The low levels of HeH₈⁹⁺ as a centred square antiprism

Nucleus 1 (charge 2) is at (0,0,0); nuclei 2–5 (charge 1) are at height z = 2, 1.75 from the z axis, at azimuths 0°, 90°, 180° and 270°; nuclei 6–9 (charge 1) are at height z = −2, 1.75 from the z axis, at azimuths 45°, 135°, 225° and 315°. They are held fixed. An electron in ℝ³, at distances r₁, …, r₉ from them, has H = −½Δ − 2/r₁ − 1/r₂ − … − 1/r₉ in atomic units. Which levels lie below −3.00125, and in what order?

Bounds are rounded outwards (lower ones down, upper ones up). Gaps come from the printed bounds.

The point group D₄d makes the sites within {2–9} equivalent. Its 7 symmetry sectors are named here by a function that belongs to each, about the centroid, (s) being the invariant one and φ the azimuth; (x,y), (xy) and (xz) are 2-fold. The second level of (s) is called 2(s). One s orbital on each of the 9 sites spans 2×(s), (x,y), (z), (xy) and (xz), and the 27 p orbitals span 2×(s), 4×(x,y), 3×(z), 3×(xy), 3×(xz), (sin 4φ) and (z sin 4φ).

The table gives the distances Rᵢⱼ and, from their unrounded values, the potential of the other charges Zⱼ and ⟨H⟩ (rounded up) in each nucleus's own 1s orbital.
site | to 1 | to 2–9 | Σ Zⱼ/Rᵢⱼ | 1s energy
1 | – | 2.66 (×8) | 3.01 | −5.00
2 | 2.66 | 2.47 (×2), 3.5, 4.22 (×2), 5.14 (×2) | 2.71 | −3.17

By Birman–Schwinger, the levels below −(2.45)²/2 are as many as the eigenvalues above 2.45 of Σ ZᵢPᵢₙ/n, where Zᵢ is site i's charge and Pᵢₙ projects on its shell n of Sturmians (hydrogen orbitals with exponent 2.45) in the inner product of −½Δ + 3.00125. Past shell N, replacing 1/n by 0 can only lower that count, and by 1/(N+1) only raise it. The larger count is finite once 10/(N+1) < 2.45, from N = 4 on. Interval arithmetic gives these numbers of levels in each sector, and of states in all:
N | (s) | (x,y) | (z) | (xz) | others | states | time
2 | ≥0 | ≥0 | ≥0 | ≥0 | ≥0 | ≥0 | 10 ms
3 | ≥0 | ≥0 | ≥0 | ≥0 | ≥0 | ≥0 | 20 ms
4 | 1–4 | 0–3 | 0–3 | 0–2 | 0–1 | 1–19 | 60 ms
6 | 1–2 | 1 | 1 | 0–1 | 0–1 | 4–9 | 0.1 s
8 | 2 | 1 | 1 | 1 | 0 | 7 | 0.3 s
So exactly 7 states, not counting spin, lie below −3.00125.

Moving the exponent from 2.45 until a count changes encloses each level E.
level | N=4 (0.2 s) | N=8 (0.4 s) | N=13 (3.3 s) | functions | last gap/(−E)
1(s) | [−6.51, −3.51] | [−5.15, −4.85] | [−5.045, −4.968] | 533 | 2%
2(s) | [−4.26, −2.21] | [−3.57, −3.40] | [−3.516, −3.480] | 533 | 1%
1(x,y) | [−4.06, −2.34] | [−3.413, −3.357] | [−3.3999, −3.3919] | 921 | 0.2%
1(z) | [−4.23, −2.58] | [−3.682, −3.638] | [−3.6695, −3.6613] | 529 | 0.2%
1(xz) | [−4.04, −1.92] | [−3.16, −3.01] | [−3.125, −3.105] | 920 | 0.6%
Of 9 pairs of levels in different sectors, these columns order 0, 8 and 9. N = 13 proves 1(s) < 1(z) < 2(s) < 1(x,y) < 1(xz). For the ground level, the first table's −5.00 is a better ceiling.

The first excitation, to 1(z), costs between 1.33 and 1.39.

With all lengths times 0.5, N = 13 gives 1(s) in [−8.003, −7.986], 1(z) in [−6.1663, −6.1605], 2(s) in [−5.191, −5.168], 1(x,y) in [−5.5139, −5.5094] and 1(xz) in [−4.5996, −4.5900]. So on the way 2(s) crosses 1(x,y).